Two-electron density-matrix bounds for OF, (11e, 7o)

The bond length is set to 1.32 Å. H is the Coulomb Hamiltonian of 11 electrons in the 7 natural orbitals of a ²B₂ CASSCF/cc-pVDZ solution, with 3 inner orbitals (2 a₁, 1 b₁) kept full. This finite model is defined by its integrals in double precision, and its lower bounds say nothing about the continuum.

Orbitals (C2v labels; main atomic weights):
1 (a₁): mainly s (σ); F 2s 87%, O 2s 11%
2 (b₁): π*; O 2p 68%, F 2p 32%
3 (a₁): σ on O; O 2s 83%, F 2s 8%
4 (b₂): π; F 2p 88%, O 2p 12%
5 (a₁): σ; F 2p 58%, O 2p 41%
6 (b₂): π*; O 2p 88%, F 2p 12%
7 (a₁): σ*; O 2p 52%, F 2p 35%

The determinant Φ with occupations |2222210⟩ and unpaired spins up lies at −174.1240 hartree. E is H's lowest doublet eigenvalue, in millihartree (mEh) from there, and −E will be called the correlation energy. How closely does each positivity condition bound E, and what does it forbid?

Energy bounds are rounded outwards (lower ones down, upper ones up). The gaps and percentages that follow come from the printed numbers, and are rounded up where marked ≤ and down where marked ≥.

⟨H⟩ is linear in the one- and two-electron density matrices (the moments), so its minimum under conditions that every state obeys is a lower bound, here certified in interval arithmetic. The minimizing moments are called the optimum. With annihilators a, occupations n = a†a and their total N, ⟨B†B⟩ ≥ 0 for any linear combination B of monomials aa (D), a†a† (Q) or a†a (G). For aaa (T1) or a†aa (T2), the three-electron terms cancel in ⟨B†B + BB†⟩ ≥ 0. With S_z = S = 1/2, the sum rules are ⟨X(N↑ − 6)⟩ = ⟨X(N↓ − 5)⟩ = ⟨XS₊⟩ = 0 for X = 1 or a†a. They fix 15 ↑↑, 30 ↑↓ and 10 ↓↓ electron pairs, and 0, 2 and 1 hole pairs. The 595 distinct moments fill blocks of these sizes.
operators | A₁ | A₂ | B₁ | B₂
D, Q, ΔS_z = 0 | 21 | 4 | 8 | 16
D, Q, ΔS_z = ±1 | 7 | 2 | 4 | 8
G, ΔS_z = 0 | 42 | 8 | 16 | 32
G, ΔS_z = ±1 | 21 | 4 | 8 | 16
T1, ΔS_z = ±1/2 | 48 | 24 | 27 | 48
T1, ΔS_z = ±3/2 | 8 | 8 | 7 | 12
T2, ΔS_z = ±1/2 | 172 | 72 | 88 | 158
T2, ΔS_z = ±3/2 | 48 | 24 | 27 | 48

H couples Φ by V = 257 mEh to a function with occupations |2222012⟩ that lies Δ = 1434 above it, so those two alone reach about Δ/2 − √(V² + Δ²/4) = −45. Full CI (36 ²B₂ functions) gives a state Ψ with the leading weights |2222210⟩ 0.956, |2222012⟩ 0.023, |2221121⟩ 0.015, |2221022⟩ 0.0013, |2222111⟩ 0.0013, |2202212⟩ 0.00087 and occupations 1.999, 1.998, 1.997, 1.983, 1.935, 1.017, 0.071. Ψ proves E ≤ −69.9056 and is numerically exact, so a lower bound's gap to that is its own slack. Among cheaper upper bounds, CISD (26 functions) gives −67.1, with excitations counted by orbital occupations.

In the ladder, Pauli caps each spin orbital at one electron. An eigenvalue is the least value of a condition's mean square over B with coefficients of norm 1, and the last column has those below −10⁻⁵ of the next two conditions, at each optimum.
conditions | E ≥ | gap | gap over −E | seconds | eigenvalues
D | −15939 | 15869.0944 | 22701% | 0.4 | Q −4.4, G −24
D+Pauli | −11530 | 11460.0944 | 16394% | 0.5 | Q −1.0, G −8.4
DQ | −158.4 | 88.4944 | 127% | 0.5 | G −0.19, T1 −0.19
DG | −93.1 | 23.1944 | 33% | 0.8 | Q −0.061, T1 −0.039
DQG | −70.971 | 1.0654 | 1.5% | 0.9 | T1 −0.0016, T2 −0.0023
DQG+T1 | −70.448 | 0.5424 | 0.78% | 1.6 | T2 −0.00096
DQG+T2 | −69.9057 | 0.0001 | ≤ 0.00015% | 7.0 | –
DQG+T1+T2 | −69.9057 | 0.0001 | ≤ 0.00015% | 7.7 | –

D alone lets orbital 1 [mainly s (σ)] hold 5.34 electrons, and Pauli closes 28% of the D gap.

The D+Pauli optimum violates Q, for example on orbitals 5 [σ] and 6 [π*]. For B = a†₅↑a†₆↑, B†B = (1−n₅↑)(1−n₆↑) = 1 − n₅↑ − n₆↑ + n₅↑n₆↑ has the rounded mean 0.000 in Ψ, but −1.000 in that optimum. In all, Q closes 99.2% of the D+Pauli gap. Imposing this inequality alone gives E ≥ −11482, or 0.4% of the gain from Q. All of Q on these 2 orbitals gives E ≥ −11368, or 1.4% of that gain.

The DQ optimum violates G, for example on orbitals 4 [π], 5 [σ], 6 [π*] and 7 [σ*]. Take B₁ = a†₇↑a₅↑, B₂ = a†₆↓a₄↓ and B₃ = a†₅↓a₇↓.
rounded mean of | Ψ | DQ
B₁†B₁ = n₅↑(1−n₇↑) = n₅↑ − n₅↑n₇↑ | 0.963 | 0.912
B₂†B₂ = n₄↓(1−n₆↓) = n₄↓ − n₄↓n₆↓ | 0.982 | 0.873
B₃†B₃ = (1−n₅↓)n₇↓ = n₇↓ − n₅↓n₇↓ | 0.031 | 0.083
B₁†B₂ = a†₅↑a₇↑a†₆↓a₄↓ = −a†₅↑a†₆↓a₇↑a₄↓ | −0.012 | −0.010
B₁†B₃ = a†₅↑a₇↑a†₅↓a₇↓ = a†₅↑a†₅↓a₇↓a₇↑ | −0.148 | −0.273
B₂†B₃ = a†₄↓a₆↓a†₅↓a₇↓ = a†₄↓a†₅↓a₇↓a₆↓ | 0.075 | 0.265
For B = B₁ − B₂ + 3B₃, the last column gives ⟨B†B⟩ = 0.912 + 0.873 + 9×0.083 + 2×0.010 − 6×0.273 − 6×0.265 = −0.676, against 0.910 in Ψ. In all, G closes 99% of the DQ gap. Imposing this 3×3 block alone gives E ≥ −131.7, or 31% of the gain from G. All of G on these 4 orbitals gives E ≥ −74.23, or 96% of that gain.

The DG optimum violates Q, for example on orbitals 5 [σ] and 7 [σ*]. For B = a†₅↑a†₇↑, B†B = (1−n₅↑)(1−n₇↑) = 1 − n₅↑ − n₇↑ + n₅↑n₇↑ has the rounded mean 0.000 in Ψ, but −0.014 in that optimum. In all, Q closes 95% of the DG gap. Imposing this inequality alone gives E ≥ −90.4, or 12% of the gain from Q. All of Q on these 2 orbitals gives E ≥ −89.24, or 17% of that gain.

The DQG optimum violates T1, for example on orbitals 2 [π*], 3 [σ on O], 5 [σ] and 7 [σ*]. Take B₁ = a₅↓a₂↓a₂↑, B₂ = a₅↓a₃↓a₃↑ and B₃ = a₇↓a₇↑a₅↓ (braces are anticommutators).
rounded mean of | Ψ | DQG
{B₁†, B₁} = n₂↑n₂↓n₅↓ + (1−n₂↑)(1−n₂↓)(1−n₅↓) = 1 − n₂↑ − n₂↓ − n₅↓ + n₂↑n₂↓ + n₂↑n₅↓ + n₂↓n₅↓ | 0.96748 | 0.96682
{B₂†, B₂} = n₃↑n₃↓n₅↓ + (1−n₃↑)(1−n₃↓)(1−n₅↓) | 0.96660 | 0.96597
{B₃†, B₃} = n₅↓n₇↑n₇↓ + (1−n₅↓)(1−n₇↑)(1−n₇↓) | 0.00232 | 0.00174
{B₁†, B₂} = [n₅↓ + (1−n₅↓)]a†₂↑a†₂↓a₃↓a₃↑ = a†₂↑a†₂↓a₃↓a₃↑ | 0.00086 | 0.00098
{B₁†, B₃} = [n₅↓ + (1−n₅↓)]a†₂↑a†₂↓a₇↓a₇↑ = a†₂↑a†₂↓a₇↓a₇↑ | −0.02834 | −0.03030
{B₂†, B₃} = [n₅↓ + (1−n₅↓)]a†₃↑a†₃↓a₇↓a₇↑ = a†₃↑a†₃↓a₇↓a₇↑ | −0.02891 | −0.03051
For B = B₁ + B₂ + 27B₃, the last column gives ⟨B†B + BB†⟩ = 0.96682 + 0.96597 + 729×0.00174 + 2×0.00098 − 54×0.03030 − 54×0.03051 = −0.08053, against 0.53558 in Ψ. In all, T1 closes 49% of the DQG gap. Imposing this 3×3 block alone gives E ≥ −70.967, or 0.8% of the gain from T1. All of T1 on these 4 orbitals gives E ≥ −70.961, or 1.9% of that gain.

The DQG optimum violates T2, for example on orbitals 3 [σ on O] and 6 [π*]. For B = a†₃↑a₆↓a₃↓, {B†, B} = (1−n₃↑)n₃↓n₆↓ + n₃↑(1−n₃↓)(1−n₆↓) = n₃↑ − n₃↑n₃↓ − n₃↑n₆↓ + n₃↓n₆↓ has the mean 0.0001 in Ψ, but −0.0004 in that optimum. In all, T2 closes 99.99% of the DQG gap. Imposing this inequality alone gives E ≥ −70.960, or 1.0% of the gain from T2. All of T2 on these 2 orbitals gives E ≥ −70.960, or 1.0% of that gain.

T2 closes 99.98% of the DQG+T1 gap. Its eigenvalue −0.00096 at that optimum belongs to B = 0.69 a†₇↓a₇↑a₆↓ + 0.51 a†₅↓a₆↓a₅↑ − 0.24 a†₇↓a₆↓a₅↑ + 0.23 a†₅↓a₇↑a₄↓ − 0.16 a†₆↓a₇↓a₅↑ + …

The optima's moments, here and above, are uncertified. In this selection, n with no arrow counts both spins, and S is an orbital's spin.
rounded mean of | Ψ | DQG+T1+T2 | DQG+T1 | DQG | DQ
n₁ | 1.999 | 1.999 | 1.999 | 1.999 | 2.000
n₂ | 1.998 | 1.998 | 1.996 | 1.998 | 1.998
n₃ | 1.997 | 1.997 | 1.997 | 1.997 | 1.994
n₄ | 1.983 | 1.983 | 1.983 | 1.981 | 1.876
n₅ | 1.935 | 1.935 | 1.935 | 1.933 | 1.835
n₆ | 1.017 | 1.017 | 1.018 | 1.019 | 1.126
n₇ | 0.071 | 0.071 | 0.072 | 0.072 | 0.172
a†₇↑a†₇↓a₅↓a₅↑ | −0.148 | −0.148 | −0.149 | −0.151 | −0.273
a†₇↑a†₇↓a₃↓a₃↑ | −0.029 | −0.029 | −0.031 | −0.031 | −0.031
a†₇↑a†₇↓a₂↓a₂↑ | −0.028 | −0.028 | −0.032 | −0.030 | −0.032
S₅·S₇ | −0.011 | −0.011 | −0.010 | −0.011 | −0.001

So −69.9057 ≤ E ≤ −69.9056. CISD provably holds at least 67.1/70.971 ≥ 94.5% of the correlation energy by DQG, and 67.1/69.9057 ≥ 95.9% by DQG+T1+T2.